The best shape of cluster for the mass-imbalanced Hubbard model on the square-octagon lattice at n = 7/8

Spin-½ electrons move on an infinite two-dimensional lattice with sites A, B, C and D in each cell. Each cell's bonds, with the far end's cell offset in brackets, are of two types:
  α (in squares): A–B, A–D, B–C, C–D
  β (between squares): A–C(1,0), B–D(0,1)
Each site has three bonds.

  H = Σ_bonds [−t↑ T↑_ij − t↓ T↓_ij] + Σ_sites U d_i,

with T↑_ij = c†_i↑ c_j↑ + h.c., T↓_ij = c†_i↓ c_j↓ + h.c., n_i = n_i↑ + n_i↓ and d_i = n_i↑ n_i↓. Here t↑ = 1, t↓ = 0.8 and U = 10. There are n = 7/8 electrons per site, or 7/2 per cell, with any magnetization, and e is the ground-state energy per site.

Which of these clusters of five sites gives the highest lower bound on e? Sites are named by position, so B10 is site B of cell (1,0).
  (a) A00 A10 B10 C10 C20
  (b) A00 B00 A01 D01 C10
  (c) A00 B00 C00 B10 C10
  (d) A00 B00 C00 A01 D01
  (e) A00 B00 C00 D01 C10
  (f) A00 B00 C00 D00 D01

Bounds are rounded outwards (lower ones down, upper ones up). Gaps come from the printed numbers.

Averaging a ground state over the lattice's symmetries keeps its energy and gives equivalent terms equal means. All sites are equivalent. So if a cluster operator h has the same total coefficient, for each type of term, as one cell of H − μ Σ n_i, then 4e − 3.5μ = ⟨h⟩, which is at least the lowest level λ of h over all sectors of particle number and Sᶻ. Each bound has its own best μ, and a cluster's means refer to a mixture of the lowest states of h with the right density. A cell has four α bonds and two β bonds, so with the sites numbered as listed, equal weights are:
cluster | bonds | shape | weight of a bond (α, β) | of a site
(a) | α 23 34, β 14 25 | path | 2, 1 | 4/5
(b) | α 12 34, β 15 24 | path | 2, 1 | 4/5
(c) | α 12 23 45, β 15 | path | 4/3, 2 | 4/5
(d) | α 12 23 45, β 25 | tree | 4/3, 2 | 4/5
(e) | α 12 23, β 15 24 | tree | 2, 1 | 4/5
(f) | α 12 14 23 34, β 25 | 4-ring, one dangling site | 1, 2 | 4/5

Upper bounds come from trial states. Uncorrelated sites, filled at random so as to minimize just the on-site terms, have energy 0. A Hartree–Fock state in a doubled cell (local spins up to 0.47, a net spin of 0.19 per site, densities that differ by up to 0.25 on equivalent sites) gives e ≤ −0.3988. Separate strips holding 11/12 of the bonds, in matrix-product states of bond dimension 120, give e ≤ −0.4698. A gap is the distance from a lower bound to −0.4698, relative to the energy 0.4698 gained over the uncorrelated sites.

Each bound is at its best μ. N lists the particle numbers in one optimal mixture, with uncertified probabilities.
cluster | equal weights | optimized weights | gap | N | seconds
(a) | −0.8871 | −0.8045 | 71% | 4 (0.625), 5 (0.375) | 0.2
(b) | −0.9464 | −0.8682 | 85% | 4 (0.625), 5 (0.375) | 0.4
(c) | −0.8729 | −0.8040 | 71% | 4 (0.625), 5 (0.375) | 0.4
(d) | −0.8225 | −0.7105 | 51% | 4 (0.625), 5 (0.375) | 0.3
(e) | −0.8635 | −0.7123 | 52% | 4 (0.625), 5 (0.375) | 0.5
(f) | −0.7454 | −0.6692 | 42% | 4 (0.625), 5 (0.375) | 0.4

Cluster (f) is best either way. Here a cluster with more bonds always gives the better optimized bound. Reweighting helps (e) most, by 0.1512.

The weights of (b), at μ = 1.62, round to
  h = −1.8 T↓_12 − 1.4 T↓_34 − 0.26 T↓_15 − 1.34 T↓_24 − 2.47 T↑_12 − 1.53 T↑_34 − 0.39 T↑_15 − 1.61 T↑_24 + 9.97 d_1 + 13.16 d_2 + 6.22 d_3 + 10.16 d_4 + 0.49 d_5 − 1.5 n_1 − 2.28 n_2 − 0.75 n_3 − 1.73 n_4 − 0.22 n_5.
With 0, 1, 2, … electrons the lowest levels are about 0.00, −5.00, −7.73, −8.86, −9.144, −9.140, −8.82, −3.13, 4.70, 14.15, 27.04. The proved minimum gives e ≥ [−9.1442 + 1.62 × 3.5]/4 ≥ −0.8686. A separate certificate, not shown, has less rounded coefficients, and its own minimum over all particle numbers gives −0.8682.

The weights of (d), at μ = 1.8, round to
  h = −2.84(T↓_12 + T↓_23)/2 − 0.36 T↓_45 − 1.6 T↓_25 − 3.64(T↑_12 + T↑_23)/2 − 0.36 T↑_45 − 2 T↑_25 + 10.6(d_1 + d_3)/2 + 20.46 d_2 + 1.36 d_4 + 7.58 d_5 − 1.57(n_1 + n_3)/2 − 4.24 n_2 − 0.17 n_4 − 1.22 n_5.
The levels are about 0.00, −6.25, −8.30, −8.96, −9.142, −9.143, −7.87, −3.65, 1.25, 8.48, 25.60. The proved minimum gives e ≥ [−9.1429 + 1.8 × 3.5]/4 ≥ −0.7108. A separate certificate with less rounded coefficients gives −0.7105.

For (f), at μ = 1.64, h is the sum over rows of the coefficient times the average of the operators.
operators | equal share | mean at equal shares (uncertified) | optimized coefficient, rounded
T↑_ij on α bonds, total −4:
  T↑_12, T↑_23 | 1/2 | 0.24 | −2.95
  T↑_14, T↑_34 | 1/2 | 0.43 | −1.05
T↓_ij on α bonds, total −3.2:
  T↓_12, T↓_23 | 1/2 | 0.23 | −2.15
  T↓_14, T↓_34 | 1/2 | 0.16 | −1.05
d_i, total 40:
  d_1, d_3 | 2/5 | 0.02 | 9.78
  d_2 | 1/5 | 0.06 | 18.21
  d_4 | 1/5 | 0.02 | 3.03
  d_5 | 1/5 | 0.05 | 8.98
n_i, total −6.56:
  n_1, n_3 | 2/5 | 0.88 | −1.54
  n_2 | 1/5 | 0.88 | −3.35
  n_4 | 1/5 | 0.84 | −0.61
  n_5 | 1/5 | 0.89 | −1.06
The terms that leave no choice add −2 T↑_25 − 1.6 T↓_25.
The levels are about 0.00, −5.29, −7.20, −8.13, −8.418, −8.415, −5.88, −1.91, 2.77, 11.13, 26.88. The proved minimum gives e ≥ [−8.4179 + 1.64 × 3.5]/4 ≥ −0.6695. A separate certificate with less rounded coefficients gives −0.6692. Equal weights let ⟨T↑_14⟩ exceed ⟨T↑_12⟩ by 0.19, and the optimum brings both to about 0.34.

The gap 0.1994 of (f) splits among the terms of H by the difference of their uncertified means:
term | coefficient per site | mean in the bound | in the best trial state | part of the gap
T↑_ij on α bonds | −1 | 0.342 | 0.256 | 0.086
T↓_ij on α bonds | −0.8 | 0.231 | 0.242 | −0.009
T↑_ij on β bonds | −0.5 | 0.449 | 0.230 | 0.110
T↓_ij on β bonds | −0.4 | 0.474 | 0.220 | 0.102
d_i | 10 | 0.027 | 0.018 | −0.090

Two shapes can share H, each adding its own λ. Pairing (f) with (e) gives −0.6679, and pairing it with (a), (b), (c) or (d) gains nothing at this precision.

Result: −0.6679 ≤ e ≤ −0.4698, a gap of 42%. The lower bound comes from pairing (f) with (e), by a separate certificate that is not shown. The best mean-field energy found, −0.3988, is too high by 0.0710 to 0.2691.

With U set to zero, the optimized bounds become (a) −1.7815, (b) −1.8690, (c) −1.7809, (d) −1.5468, (e) −1.5468 and (f) −1.4970, so the lead is unchanged.